Density-matrix bounds for H₂SiCl⁻ as the Si–Cl bond stretches, (6e, 6o)

The model geometry is Cs, with these bond lengths in Å: Si–Cl 2.25; each Si–H 1.55. Angles: H1–Si–H2 91°, H1–Si–Cl 96°. From there Si–Cl is set to r = 1.9, 2.25, 2.7, 3.3, 3.8, 4.5 and 5.6 Å, the pieces moving rigidly. At each point H is the Coulomb Hamiltonian of 6 electrons in the 6 natural orbitals of a ¹A′ CASSCF/cc-pVDZ solution, with 14 inner orbitals (11 a′, 3 a″) kept full. This finite model is defined by its integrals in double precision, and its lower bounds say nothing about the continuum.

Orbitals at 2.25 Å (Cs labels; main atomic weights):
1 (a′): σ(Si–Cl); Cl 3p 66%, Si 3p 22%
2 (a′): σ(Si–H); H 1s 53%, Si 3p 38%
3 (a″): σ(Si–H); H 1s 62%, Si 3p 37%
4 (a′): σ*(Si–H); H 1s 40%, Si 3p 30%
5 (a″): σ*(Si–H); Si 3p 54%, H 1s 37%
6 (a′): σ*(Si–Cl); Si 3p 58%, Cl 3p 12%, non-valence 23%

E(r) is H's lowest singlet eigenvalue, in millihartree (mEh) from −749.628 hartree. The correlation energy will mean its depth below the restricted Hartree–Fock solution of H that is reached from Φ, the closed-shell determinant of these orbitals with most weight in that state. How do the lower bounds hold up along this path, and do MP2 or coupled cluster fall below them?

Energy bounds are rounded outwards (lower ones down, upper ones up), and MP2, CCSD and CCSD(T) energies towards E. The bounds' gaps, and the percentages that follow, come from the printed numbers, and are rounded up where marked ≤.

⟨H⟩ is linear in the one- and two-electron density matrices (the moments), so its minimum under conditions that every state obeys is a lower bound, here certified in interval arithmetic. The minimizing moments are called the optimum. With annihilators a, occupations n = a†a and their total N, ⟨B†B⟩ ≥ 0 for any linear combination B of monomials aa (D), a†a† (Q) or a†a (G). For aaa (T1) or a†aa (T2), the three-electron terms cancel in ⟨B†B + BB†⟩ ≥ 0. The moments are spin-invariant, and obey the sum rules ⟨X(N − 6)⟩ = ⟨XS_z⟩ = 0 for X = 1 or a†a.

Full CI gives the trial state Ψ (¹A′), which is numerically exact, so the gaps below are the lower bounds' own slack.
r | natural occupations | weight of Φ | correlation energy | E ≤
1.9 Å | 1.99 1.98 1.98 0.02 0.02 0.01 | 0.98 | 33.3 | 11.744
2.25 Å | 1.99 1.98 1.98 0.02 0.02 0.01 | 0.97 | 36.4 | −36.412
2.7 Å | 1.98 1.98 1.98 0.02 0.02 0.02 | 0.97 | 38.1 | −27.623
3.3 Å | 1.99 1.98 1.97 0.02 0.02 0.01 | 0.97 | 37.5 | −3.473
3.8 Å | 1.99 1.98 1.97 0.02 0.02 0.01 | 0.97 | 36.8 | 10.268
4.5 Å | 1.99 1.98 1.97 0.02 0.02 0.01 | 0.97 | 36.4 | 21.139
5.6 Å | 1.99 1.98 1.97 0.02 0.02 0.01 | 0.97 | 36.3 | 27.805

Lower bounds, with each gap as a share of the correlation energy:
r | DQ | DQG | DQG+T1 | DQG+T1+T2
1.9 Å | −3.73 (46%) | 10.745 (3.0%) | 11.677 (0.20%) | 11.742 (≤ 0.0061%)
2.25 Å | −58.2 (60%) | −37.599 (3.3%) | −36.502 (0.25%) | −36.415 (0.0082%)
2.7 Å | −48.6 (55%) | −28.632 (2.6%) | −27.695 (0.19%) | −27.625 (≤ 0.0053%)
3.3 Å | −19.90 (44%) | −4.142 (1.8%) | −3.498 (0.067%) | −3.475 (≤ 0.0054%)
3.8 Å | −3.67 (38%) | 9.688 (1.6%) | 10.257 (0.030%) | 10.267 (≤ 0.0028%)
4.5 Å | 8.34 (35%) | 20.579 (1.5%) | 21.134 (0.014%) | 21.138 (≤ 0.0028%)
5.6 Å | 15.52 (34%) | 27.242 (1.6%) | 27.801 (0.011%) | 27.804 (≤ 0.0028%)
mean seconds | 0.03 | 0.05 | 0.09 | 0.4

Next is the DQG optimum, uncertified. An eigenvalue is the least value of a condition's mean square over B with coefficients of norm 1 (– if above −10⁻⁵).
r | DQG gap | largest difference from Ψ's occupations | T1 eigenvalue | T2 eigenvalue | gap closed by T1
1.9 Å | 0.999 | 0.0015 | −0.0015 | −0.0024 | 93%
2.25 Å | 1.187 | 0.0018 | −0.0020 | −0.0030 | 92%
2.7 Å | 1.009 | 0.0017 | −0.0019 | −0.0029 | 93%
3.3 Å | 0.669 | 0.0016 | −0.0017 | −0.0028 | 96%
3.8 Å | 0.580 | 0.0016 | −0.0017 | −0.0027 | 98%
4.5 Å | 0.560 | 0.0016 | −0.0016 | −0.0027 | 99.1%
5.6 Å | 0.563 | 0.0016 | −0.0030 | −0.0060 | 99.3%

At 2.25 Å, where the DQG gap is largest in mEh, Ψ has the leading weights |222000⟩ 0.973, |211110⟩ 0.0089, |220020⟩ 0.0041 (digits are occupations of that point's natural orbitals, in order). The DQG optimum violates T2, for example on orbitals 2, 3 [σ(Si–H)] and 4, 5 [σ*(Si–H)]. Take B₁ = a†₂↓a₄↓a₃↑ and B₂ = a†₃↓a₅↓a₃↑ (braces are anticommutators).
rounded mean of | Ψ | DQG
{B₁†, B₁} = (1−n₂↓)n₃↑n₄↓ + n₂↓(1−n₃↑)(1−n₄↓) = n₂↓ − n₂↓n₃↑ − n₂↓n₄↓ + n₃↑n₄↓ | 0.0071 | 0.0085
{B₂†, B₂} = n₃↑(1−n₃↓)n₅↓ + (1−n₃↑)n₃↓(1−n₅↓) | 0.0046 | 0.0030
{B₁†, B₂} = −[n₃↑ + (1−n₃↑)]a†₃↓a†₄↓a₅↓a₂↓ = −a†₃↓a†₄↓a₅↓a₂↓ | −0.0055 | −0.0060
In the last column the cross term's size exceeds the Cauchy–Schwarz limit √(0.0085×0.0030) = 0.0050. For B = B₁ + 2B₂, ⟨B†B + BB†⟩ = 0.0085 + 4×0.0030 − 4×0.0060 = −0.0035, against 0.0035 in Ψ. Alone, this 2×2 block gives E ≥ −37.525, closing 6.2% of the gap.

That optimum also violates T1, for example on orbitals 3 [σ(Si–H)] and 4, 5 [σ*(Si–H)]. Take B₁ = a₄↓a₄↑a₃↑ and B₂ = a₅↓a₅↑a₃↑.
rounded mean of | Ψ | DQG
{B₁†, B₁} = n₃↑n₄↑n₄↓ + (1−n₃↑)(1−n₄↑)(1−n₄↓) = 1 − n₃↑ − n₄↑ − n₄↓ + n₃↑n₄↑ + n₃↑n₄↓ + n₄↑n₄↓ | 0.0073 | 0.0088
{B₂†, B₂} = n₃↑n₅↑n₅↓ + (1−n₃↑)(1−n₅↑)(1−n₅↓) | 0.0043 | 0.0031
{B₁†, B₂} = [n₃↑ + (1−n₃↑)]a†₄↑a†₄↓a₅↓a₅↑ = a†₄↑a†₄↓a₅↓a₅↑ | 0.0053 | 0.0061
In the last column the cross term's size exceeds the Cauchy–Schwarz limit √(0.0088×0.0031) = 0.0052. For B = B₁ − 2B₂, ⟨B†B + BB†⟩ = 0.0088 + 4×0.0031 − 4×0.0061 = −0.0032, against 0.0033 in Ψ. Alone, this 2×2 block gives E ≥ −37.556, closing 3.6% of the gap.

At 5.6 Å, Ψ has the leading weights |222000⟩ 0.973, |211110⟩ 0.010, |220200⟩ 0.0048. The DQG optimum violates T1, for example on orbitals 2, 3 [σ(Si–H)] and 6 [outer]. For B = a₆↓a₃↑a₂↑, {B†, B} = n₂↑n₃↑n₆↓ + (1−n₂↑)(1−n₃↑)(1−n₆↓) = 1 − n₂↑ − n₃↑ − n₆↓ + n₂↑n₃↑ + n₂↑n₆↓ + n₃↑n₆↓ has the mean 0.0034 in Ψ, but −0.0013 in that optimum. Alone, this inequality gains next to nothing.

MP2, CCSD (iterated from the CISD amplitudes) and CCSD(T) are floating-point values for the same H, on the restricted Hartree–Fock solution that Φ relaxes to.
r | HOMO–LUMO gap (hartree) | MP2 | CCSD | CCSD(T)
1.9 Å | 0.96 | 22.9 | 11.759 | 11.747
2.25 Å | 0.88 | −23.8 | −36.392 | −36.408
2.7 Å | 0.82 | −14.2 | −27.604 | −27.620
3.3 Å | 0.91 | 9.6 | −3.462 | −3.471
3.8 Å | 0.88 | 23.0 | 10.277 | 10.270
4.5 Å | 0.83 | 33.7 | 21.148 | 21.141
5.6 Å | 0.79 | 40.4 | 27.814 | 27.807
All the values shown lie above the upper bounds, and so above E.

One point's lower bound and another's upper bound enclose E(5.6 Å) − E(2.25 Å), which the trial energies put at 64.217.
conditions | at least | at most | width over that
DQG | 27.242 − (−36.412) = 63.654 | 27.805 − (−37.599) = 65.404 | 2.7%
DQG+T1 | 27.801 − (−36.412) = 64.213 | 27.805 − (−36.502) = 64.307 | 0.15%
DQG+T1+T2 | 27.804 − (−36.412) = 64.216 | 27.805 − (−36.415) = 64.22 | 0.0062%
DQG proves that 2.25 Å is the lowest of these points in this orbital space, whereas DQ cannot rule out 2.7 Å.